Twelve impenetrable particles of unequal masses

Point particles of masses 1, 1, 4, 2, 4, 2, 4, 2, 4, 2, 2 and 4 keep that order in a hard box of length 1. H = −Σ(1/mᵢ)∂ᵢ², and ψ vanishes at every contact, so this is a billiard in a 12-simplex. Bound its ground energy E, in units of π².

Bounds are rounded outwards (lower ones down, upper ones up). Percentages come from the printed bounds.

Equal masses m are free fermions with E = 650/m, and adding mass lowers E, so 325/2 ≤ E ≤ 650.

Let s₀, …, s₁₂ be the gaps. Their product φ is positive, and its local energy Hφ/φ, whose minimum is a lower bound (Barta), is 2/(s₀s₁) + 2/(s₁s₂) + 1/(2s₂s₃) + 1/(s₃s₄) + 1/(2s₄s₅) + 1/(s₅s₆) + 1/(2s₆s₇) + 1/(s₇s₈) + 1/(2s₈s₉) + 1/(s₉s₁₀) + 1/(s₁₀s₁₁) + 1/(2s₁₁s₁₂). Apply AM–GM with the weights (8, 7, 3, 6, 3, 6, 3, 6, 3, 5, 5, 5)/60. The resulting monomial is least at s = (8, 15, 10, 9, 9, 9, 9, 9, 9, 8, 10, 10, 5)/120, so π²E ≥ 8×60³/(5⁵·7⁷·8²⁴·9⁵⁴·10⁴⁰·12³⁰·15¹⁵·20⁵)^(1/60), or E ≥ 180.9.

Dropping the kinetic energy of every (k + 1)-th particle turns it into a wall that may stand anywhere. A block between walls costs e/length², and by Hölder the blocks together cost at least (Σ∛e)³. Unequal blocks are triangles and tetrahedra, certified by finite elements. Their e and all cube roots are rounded down.

k | frozen particles | blocks' masses and e | cost
1 | 1, 3, 5, 7, 9, 11 | (1) 1; (2) 1/2; (2) 1/2; (2) 1/2; (2) 1/2; (4) 1/4 | (1 + 0.793 + 0.793 + 0.793 + 0.793 + 0.629)³ ≥ 110.6
1 | 2, 4, 6, 8, 10, 12 | (1) 1; (4) 1/4; (4) 1/4; (4) 1/4; (4) 1/4; (2) 1/2 | (1 + 0.629 + 0.629 + 0.629 + 0.629 + 0.793)³ ≥ 80.00
2 | 1, 4, 7, 10 | (1, 4) 2.812; (4, 2) 1.821; (2, 4) 1.821; (2, 4) 1.821 | (1.411 + 1.221 + 1.221 + 1.221)³ ≥ 130.6
2 | 2, 5, 8, 11 | (1) 1; (4, 2) 1.821; (2, 4) 1.821; (4, 2) 1.821; (4) 1/4 | (1 + 1.221 + 1.221 + 1.221 + 0.629)³ ≥ 148.2
2 | 3, 6, 9, 12 | (1, 1) 5; (2, 4) 1.821; (4, 2) 1.821; (2, 2) 5/2 | (1.709 + 1.221 + 1.221 + 1.357)³ ≥ 167.1
3 | 1, 5, 9 | (1, 4, 2) 7.895; (2, 4, 2) 5.861; (2, 2, 4) 5.629 | (1.991 + 1.802 + 1.778)³ ≥ 172.9
3 | 2, 6, 10 | (1) 1; (4, 2, 4) 4.446; (4, 2, 4) 4.446; (2, 4) 1.821 | (1 + 1.644 + 1.644 + 1.221)³ ≥ 167.1
3 | 3, 7, 11 | (1, 1) 5; (2, 4, 2) 5.861; (2, 4, 2) 5.861; (4) 1/4 | (1.709 + 1.802 + 1.802 + 0.629)³ ≥ 209.7
3 | 4, 8, 12 | (1, 1, 4) 9.474; (4, 2, 4) 4.446; (4, 2, 2) 5.629 | (2.115 + 1.644 + 1.778)³ ≥ 169.7

Each particle moves in k of its k + 1 rows, so E ≥ 110.6 + 80.00 ≥ 190.6, E ≥ (130.6 + 148.2 + 167.1)/2 ≥ 222.9 and E ≥ (172.9 + 167.1 + 209.7 + 169.7)/3 ≥ 239.8. From above, try Πsᵃ, with a power a for each gap.

gap | adjacent Σ1/m | a | Σ(1/m)/(2a − 1) | mean s
s₀ | 1 | 3/2 | 1/2 | 4/52.5 = 0.076
s₁ | 1 + 1 = 2 | 2 | 2/3 | 5/52.5 = 0.095
s₂ | 1 + 1/4 = 5/4 | 7/4 | 1/2 | 4.5/52.5 = 0.086
s₃ | 1/4 + 1/2 = 3/4 | 3/2 | 3/8 | 4/52.5 = 0.076
s₄ | 1/2 + 1/4 = 3/4 | 3/2 | 3/8 | 4/52.5 = 0.076
s₅ | 1/4 + 1/2 = 3/4 | 3/2 | 3/8 | 4/52.5 = 0.076
s₆ | 1/2 + 1/4 = 3/4 | 3/2 | 3/8 | 4/52.5 = 0.076
s₇ | 1/4 + 1/2 = 3/4 | 3/2 | 3/8 | 4/52.5 = 0.076
s₈ | 1/2 + 1/4 = 3/4 | 3/2 | 3/8 | 4/52.5 = 0.076
s₉ | 1/4 + 1/2 = 3/4 | 3/2 | 3/8 | 4/52.5 = 0.076
s₁₀ | 1/2 + 1/2 = 1 | 3/2 | 1/2 | 4/52.5 = 0.076
s₁₁ | 1/2 + 1/4 = 3/4 | 3/2 | 3/8 | 4/52.5 = 0.076
s₁₂ | 1/4 | 1 | 1/4 | 3/52.5 = 0.057

With Σ(2a + 1) = 52.5 and the fourth column's sum, Dirichlet's integral gives π²E ≤ 51.5×50.5×(65/12)/4. A polynomial factor improves on it:

degree | terms | E ≤ | excess over 239.8 | time
0 | 1 | 356.9 | 49% | 10 ms
1 | 13 | 352.9 | 47% | 10 ms
2 | 91 | 327.6 | 37% | 30 ms
3 | 455 | 320.4 | 34% | 0.5 s

So 239.8 ≤ E ≤ 320.4, where the lower bound is that of k = 3. The last trial state has the mean gaps (0.082, 0.104, 0.089, 0.074, 0.074, 0.074, 0.074, 0.074, 0.074, 0.074, 0.080, 0.074, 0.053).